Ising model on the ABC-stacked kagome lattice, with J₁, J₂, W and h

The infinite ABC-stacked kagome lattice has sites (3,0,0), (1,1,0), (0,1,1), repeated with periods (2,0,1), (0,2,−1) and (−2,2,1), with metric R² = x² + xy + y² + 4z². Each site has a spin σ = ±1, and H = Σ J σᵢσⱼ + Σ W σᵢσⱼσₖ − Σ h σᵢ, counting each pair once, with couplings labelled by symmetry class. W acts on every image of the triangle (1,1,0), (0,1,1), (1,2,1) (2 per site).

class | R² | example | pairs per site
1 | 3 | (3,0,0) to (1,1,0) | 2
2 | 5 | (1,1,0) to (0,1,1) | 2

Bound the ground-state energy per site, E₀, for (J₁, J₂, W, h) = (6, −3, 2, 1), (3, −1, −1, 2) and (−4, 2, 1, 3).

With spatial averages M = ⟨σ⟩, C = ⟨σᵢσⱼ⟩ and T = ⟨σᵢσⱼσₖ⟩, the energy per site is E = 2J₁C₁ + 2J₂C₂ + 2WT − hM. An inequality that holds in every state of a small cluster can be averaged over all the cluster's symmetry images. That makes it a linear constraint on these moments in any configuration, periodic or not. Below, a, b, c, … are the values on a cluster's sites, in order, and brackets give the classes of their pairs. Each step adds a constraint that the last optimum violates, and minimizes E again. The steps were picked from a wider search, with the final certificate known.

For (6, −3, 2, 1), E = −M + 12C₁ − 6C₂ + 4T. Term by term, E ≥ −23 at the moments (M, C₁, C₂, T) = (1, −1, 1, −1).
On the pair a (3,0,0), b (1,1,0) [in class 1], L₁ = ⟨(1−a)(1−b)⟩ = 1 − 2M + C₁ ≥ 0. It was −2 at the last optimum; now linear programming gives E ≥ −22 at (0, −1, 1, −1).
On the equilateral triangle a (2,−1,0), b (3,0,0), c (1,1,0) [all pairs in class 1], ⟨(a+b+c)²⟩ = 3 + 6C₁ ≥ 1, as the sum is odd, so L₂ = 1 + 3C₁ ≥ 0. It was −2; now E ≥ −43/3 at (1/3, −1/3, 1, −1).
On (1,1,0), (0,1,1), (1,2,1) [bc in class 1; ab, ac in 2], (b+c−a)² ≥ 1 gives L₃ = 1 + C₁ − 2C₂ ≥ 0. It was −4/3; now E ≥ −31/3 at (1/3, −1/3, 1/3, −1).
On (1,1,0), (0,1,1), (1,2,1) [bc in 1; ab, ac in 2; abc in T], L₄ = ⟨(1+a)(1−b)(1−c)⟩ = 1 − M + C₁ − 2C₂ + T ≥ 0. It was −4/3; now E ≥ −9 at (−1, −1/3, 1/3, −1).
On the sites of L₁, L₅ = ⟨(1+a)(1+b)⟩ = 1 + 2M + C₁ ≥ 0. It was −4/3; now E ≥ −23/3 at (−1/3, −1/3, 0, −1).
On the sites of L₄, L₆ = ⟨(1+a)(1+b)(1+c)⟩ = 1 + 3M + C₁ + 2C₂ + T ≥ 0. It was −4/3; now E ≥ −7 at (−1/3, −1/3, 1/3, −1/3).
The certificate is E + 7 = (5/2)L₂ + (7/2)L₄ + (1/2)L₅ + (1/2)L₆, in which no term is negative. From above, a search of periodic cells suggests σ = +1 only at (1,1,0), (1,2,1), with periods (2,2,0), (−2,4,0), (0,2,2) (6-site cell). Per cell 8 of 12 and 4 of 12 pairs are antiparallel, which matches the optimum, so E₀ = −7.
Relative to the ordering energy (a uniformly random configuration’s energy minus this one’s), 7, the gap went 229%, 214%, 105%, 48%, 29%, 9.5%, 0, and dropping one constraint reopens it to 71% (L₂), 48% (L₄) or 9.5% (L₆). Dropping just L₅ costs nothing. For general couplings the multipliers are (4J₁ + 2J₂ − 2W + h)/6 on L₂, (2W − J₂)/2 on L₄, (−2J₂ − 2W − h)/2 on L₅ and (J₂ + 2W)/2 on L₆. Varying W alone, the proof holds for 3/2 ≤ W ≤ 5/2. Above 5/2 the structure is beaten by σ = −1 only where x ≡ 0 mod 2 (3-site cell), with moments (1/3, −1/3, −1/3, −1).

For (3, −1, −1, 2), E = −2M + 6C₁ − 2C₂ − 2T. With L₁ to L₆, E ≥ −16/3 at (1/3, −1/3, 1/3, 1).
On the sites of L₄, L₇ = ⟨(1−a)(1+b)(1+c)⟩ = 1 + M + C₁ − 2C₂ − T ≥ 0. It was −2/3; now E ≥ −14/3 at (1/3, −1/3, 0, 1).
On the sites of L₄, L₈ = ⟨(1−a)(1−b)(1−c)⟩ = 1 − 3M + C₁ + 2C₂ − T ≥ 0. It was −4/3; now E ≥ −4 at (1/3, −1/3, 1/3, 1/3).
The certificate is E + 4 = L₁ + L₂ + (3/2)L₇ + (1/2)L₈. Take σ = −1 only at (1,1,0), (1,2,1), with periods (2,2,0), (−2,4,0), (0,2,2) (6-site cell). Per cell 8 of 12 and 4 of 12 pairs are antiparallel, which matches the optimum, so E₀ = −4.
Relative to the ordering energy, 4, the gap went 33%, 17%, 0, and dropping one constraint reopens it to 50% (L₂), 22% (L₇) or 17% (L₈). Dropping just L₁ costs nothing. The simpler choice of σ = +1 only where y ≡ 0 mod 2 (3-site cell) has moments (−1/3, −1/3, −1/3, 1), so the certificate's nonzero term is L₁ = 4/3, and it lies 4/3 above the lower bound.

For (−4, 2, 1, 3), E = −3M − 8C₁ + 4C₂ + 2T. With L₁ to L₈, E ≥ −15 at (1/3, 1, −1, −1).
On (1,1,0), (0,1,1) [in class 2], L₉ = ⟨(1−a)(1−b)⟩ = 1 − 2M + C₂ ≥ 0. It was −2/3; now E ≥ −93/7 at (1/7, 1, −5/7, −1).
On (1,1,0), (0,1,1), (1,2,1) [bc in class 1; abc in T], ⟨(1−a)(1−b)(1+c) + (1−a)(1+b)(1−c)⟩ = 2 − 2M − 2C₁ + 2T, so L₁₀ = 1 − M − C₁ + T ≥ 0. It was −8/7; now E ≥ −12 at (0, 1, −1, 0).
The certificate is E + 12 = (1/2)L₉ + 2L₁₀ + 6(1 − C₁) + (7/2)(1 + C₂). Take σ = −1 only where z ≡ 0 mod 2 (6-site cell). Per cell 0 of 12 and 12 of 12 pairs are antiparallel, which matches the optimum, so E₀ = −12.
Relative to the ordering energy, 12, the gap went 25%, 11%, 0, and dropping one constraint reopens it to 11% (L₁₀). Dropping just L₉ costs nothing. As M = −(1/2)L₉ + (1/2)(1 + C₂), any configuration within ε of E₀ has −ε ≤ M ≤ (1/7)ε.

The searches whose results were kept took 0.4 s.